A particle in a polyiamond of 24 triangles

·· ·· ▲A ▼B ▲C ▼D ▲E
▼F ▲G ▼H ▲I ▼J ▲K ▼L
▲M ▼N ▲O ▼P ▲Q ▼R ··
▼S ▲T ▼U ▲V ▼W ▲X ··

These equilateral triangles of side 1 are joined along their common edges. Bound the lowest eigenvalue λ₁ of the continuum −∇² with hard walls. How fast do the bounds converge?

Bounds are rounded outwards (lower ones down, upper ones up), and the tabulated levels μ are rounded down. Gaps and errors come from the printed numbers.

The area is 6√3, so Faber–Krahn gives λ₁ ≥ 1.748. Along the three lattice directions, chord lengths ℓ are at most (4, 4, 4) in H and I; (4, 4, 3) in A, G, J, K, P, Q and W; (4, 3, 3) in B, C, N, O, R, U and V. Each chord costs at least π²/ℓ², |∇ψ|² is 2/3 of the three squared derivatives' sum, and no triangle, listed or not, has a smaller Σ1/ℓ² than the first, so λ₁ ≥ (2π²/3)(1/16 + 1/16 + 1/16) ≥ 1.233.

Crouzeix–Raviart functions are linear on each triangle and match only at edge midpoints. Their lowest level μ obeys μu = 16u − 4s, where s sums u over the other edges of an edge's two triangles. By Collatz–Wielandt, the largest s/u for any positive u on the 29 inner edges bounds μ from below:

edge | u | s | s/u ≤
AB | 22 | 47 + 31 = 78 | 3.546
AH | 47 | 22 + 63 + 81 = 166 | 3.532
BC | 31 | 22 + 29 + 58 = 109 | 3.517
CD | 29 | 31 + 58 + 12 = 101 | 3.483
CJ | 58 | 31 + 29 + 83 + 61 = 204 | 3.518
DE | 12 | 29 + 13 = 42 | 3.500
EL | 13 | 12 + 33 = 45 | 3.462
FG | 35 | 63 + 60 = 123 | 3.515
GH | 63 | 47 + 35 + 60 + 81 = 223 | 3.540
GN | 60 | 35 + 63 + 42 + 72 = 212 | 3.534
HI | 81 | 47 + 63 + 83 + 94 = 287 | 3.544
IJ | 83 | 58 + 81 + 94 + 61 = 294 | 3.543
IP | 94 | 81 + 83 + 88 + 81 = 333 | 3.543
JK | 61 | 58 + 83 + 33 + 41 = 215 | 3.525
KL | 33 | 13 + 61 + 41 = 115 | 3.485
KR | 41 | 61 + 33 + 50 = 144 | 3.513
MN | 42 | 60 + 16 + 72 = 148 | 3.524
MS | 16 | 42 + 14 = 56 | 3.500
NO | 72 | 60 + 42 + 88 + 65 = 255 | 3.542
OP | 88 | 94 + 72 + 65 + 81 = 312 | 3.546
OU | 65 | 72 + 88 + 33 + 37 = 230 | 3.539
PQ | 81 | 94 + 88 + 50 + 54 = 286 | 3.531
QR | 50 | 41 + 81 + 54 = 176 | 3.520
QW | 54 | 81 + 50 + 33 + 25 = 189 | 3.500
ST | 14 | 16 + 33 = 49 | 3.500
TU | 33 | 65 + 14 + 37 = 116 | 3.516
UV | 37 | 65 + 33 + 33 = 131 | 3.541
VW | 33 | 54 + 37 + 25 = 116 | 3.516
WX | 25 | 54 + 33 = 87 | 3.480

So μ ≥ 16 − 4×39/11 = 20/11, from AB and OP. Liu's bound 1/λ₁ ≤ 1/μ + (0.1893h)² allows for what such functions miss on triangles of side h. With h = 1 it gives λ₁ ≥ 1.706. From above, take a continuous piecewise linear ψ with these values on the lattice with h = 1/2, where dots lie on the wall:

             ·   ·   ·   ·   ·
           ·   6   7   6   4   ·
 ·   ·   ·   9  13  13   9   4   ·
   ·   4  11  17  18  14   7   ·
     ·  10  18  20  17   9   ·
   ·   7  15  19  17  10   ·
 ·   4  10  14  14  10   ·
   ·   4   7   8   7   3   ·
     ·   ·   ·   ·   ·   ·   ·

With Σψ² = 4661 and Σψψ′ = 12197 over neighbouring pairs, λ₁ ≤ 32(13983 − 12197)/(13983 + 12197) ≤ 2.184. On finer meshes, the same two methods give:

h | edges | μ | lower | upper | gap/upper | time
1/2 | 130 | 2.0027 | 1.9674 | 2.1765 | 9.6% | 20 ms
1/4 | 548 | 2.04548 | 2.03615 | 2.09840 | 3.0% | 30 ms
1/8 | 2248 | 2.059424 | 2.05705 | 2.07597 | 0.91% | 80 ms
1/16 | 9104 | 2.064000 | 2.063403 | 2.069292 | 0.28% | 0.9 s (also bounding λ₂ to λ₅)

Given λ₂ ≥ 4.2 from the last mesh, Lehmann–Goerisch with 1713 quartic functions narrows this to 2.066290 ≤ λ₁ ≤ 2.066307.

Against λ₁ ≈ 2.066299, halving h divides the lower bound's error by 3.28, 3.26 and 3.19 in turn, and the upper bound's by 3.43, 3.32 and 3.23. The widest corners are 240°, where ψ grows as r^(3/4), so the factor should tend to 2^(3/2) = 2.83 rather than 4.